Two-photon Rabi model: which of two sectors lies lower

A doublet (σz = ±1, σ₊ = σ₋† = |↑⟩⟨↓|) couples to an untruncated oscillator a. In units of a's quantum,
H = a†a + 0.25σz + 0.25(a² + a†²)(σ₊ + σ₋).
E₁ is the lowest energy among the states that H connects to |0,↓⟩ (no quanta), and E₂ the same for |0,↑⟩. Enclose E₂ − E₁.

Bounds are rounded outwards (lower ones down, upper ones up), and pivots are rounded down. Gaps come from the printed numbers.

First sector. a²σ₊ annihilates |0,↓⟩, and a†²σ₊ and a†²σ₋ alternately generate |0,↓⟩, |2,↑⟩, |4,↓⟩, |6,↑⟩, |8,↓⟩, …. In this chain d(n) = ⟨n|H|n⟩ and β(n) = ⟨n−1|H|n⟩², counting sites from 0.
|4j,↓⟩: d(2j) = 4j − 0.25, β(2j) = 0.0625(4j)(4j−1).
|4j+2,↑⟩: d(2j+1) = (4j+2) + 0.25 = 4j + 2.25, β(2j+1) = 0.0625(4j+2)(4j+1).
Thus d = −0.25, 2.25, 3.75, 6.25, 7.75, 10.25, 11.75, 14.25, … and β = 0, 0.125, 0.75, 1.875, 3.5, 5.625, 8.25, 11.375, ….

Second sector. a²σ₋ annihilates |0,↑⟩, and a†²σ₋ and a†²σ₊ alternately generate |0,↑⟩, |2,↓⟩, |4,↑⟩, |6,↓⟩, |8,↑⟩, ….
|4j,↑⟩: d(2j) = 4j + 0.25, β(2j) = 0.0625(4j)(4j−1).
|4j+2,↓⟩: d(2j+1) = (4j+2) − 0.25 = 4j + 1.75, β(2j+1) = 0.0625(4j+2)(4j+1).
Thus d = 0.25, 1.75, 4.25, 5.75, 8.25, 9.75, 12.25, 13.75, … and β = 0, 0.125, 0.75, 1.875, 3.5, 5.625, 8.25, 11.375, ….

In the first sector, ψ = (50, −8, 2) has Σψ² = 2568 and Σdψ² = −625 + 144 + 15 = −466, and the links subtract 2(400√0.125 + 16√0.75) ≥ 310.5, so ⟨H⟩ ≤ (−466 − 310.5)/2568 ≤ −0.302. For any weight q > 0, a link can lower the energy by at most qψ(n)² + (β/q)ψ(n−1)², by a completed square. So H ≥ diag R, with R(n) = d(n) − q(n) − β(n+1)/q(n+1) and q(0) = 0. In the second sector, q(2j) = 0.625(4j) and q(2j+1) = 0.625(4j+2) give
R(2j) = 4j + 0.25 − 0.625(4j) − 0.1(4j+1) = 1.1j + 0.15,
R(2j+1) = 4j + 1.75 − 0.625(4j+2) − 0.1(4j+3) = 1.1j + 0.2.
Beyond site 3, R(n) ≥ R(4) = 2.35 ≥ x = 0.158, so there the pivots of H − x, eliminated inwards by p(n) = d(n) − x − β(n+1)/p(n+1), are at least q(n). From q(4) = 5, rounding down:
p(3): 5.592 − 3.5/5 → 4.892
p(2): 4.092 − 1.875/4.892 → 3.708
p(1): 1.592 − 0.75/3.708 → 1.389
p(0): 0.092 − 0.125/1.389 → 0.002
All are positive, so E₂ ≥ 0.158 > −0.302 ≥ E₁.

Conversely, for E₂, ψ = (20, −5, 1) has Σψ² = 426 and Σdψ² = 100 + 43.75 + 4.25 = 148, and the links subtract 2(100√0.125 + 5√0.75) ≥ 79.37, so ⟨H⟩ ≤ (148 − 79.37)/426 ≤ 0.162. For E₁, q(2j) = 0.625(4j) and q(2j+1) = 0.625(4j+2) give
R(2j) = 4j − 0.25 − 0.625(4j) − 0.1(4j+1) = 1.1j − 0.35,
R(2j+1) = 4j + 2.25 − 0.625(4j+2) − 0.1(4j+3) = 1.1j + 0.7.
Beyond site 3, R(n) ≥ R(4) = 1.85 ≥ x = −0.305, and from q(4) = 5:
p(3): 6.555 − 3.5/5 → 5.855
p(2): 4.055 − 1.875/5.855 → 3.734
p(1): 2.555 − 0.75/3.734 → 2.354
p(0): 0.055 − 0.125/2.354 → 0.001
Hence 0.46 ≤ E₂ − E₁ ≤ 0.162 + 0.305 = 0.467.

With more digits, and the two gaps' sum relative to the splitting of about 0.463:
last site kept | E₁ | E₂ | both gaps/splitting | decided | time
1 | [−0.3055, −0.2990] | [0.153, 0.171] | 0.053 | yes | 8 ms
2 | [−0.30337, −0.30279] | [0.1595, 0.1611] | 0.0047 | yes | 6 ms
3 | [−0.303142, −0.303101] | [0.15992, 0.16009] | 4.6e-4 | yes | 8 ms
4 | [−0.3031282, −0.3031248] | [0.159978, 0.159991] | 3.5e-5 | yes | 8 ms
So 0.463102 ≤ E₂ − E₁ ≤ 0.463120 from the last row, against 0.5 without the coupling. The last row's upper states have ⟨a†a⟩ ≈ 0.0492 and ⟨σz⟩ ≈ −0.956, against ⟨a†a⟩ ≈ 0.136 and ⟨σz⟩ ≈ 0.878 (uncertified).

With the couplings scaled by λ:
λ | E₂ − E₁
0.25 | [0.497, 0.498]
0.5 | [0.491, 0.492]
0.75 | [0.480, 0.481]
1 | [0.463, 0.464]
1.25 | [0.438, 0.439]
1.5 | [0.401, 0.402]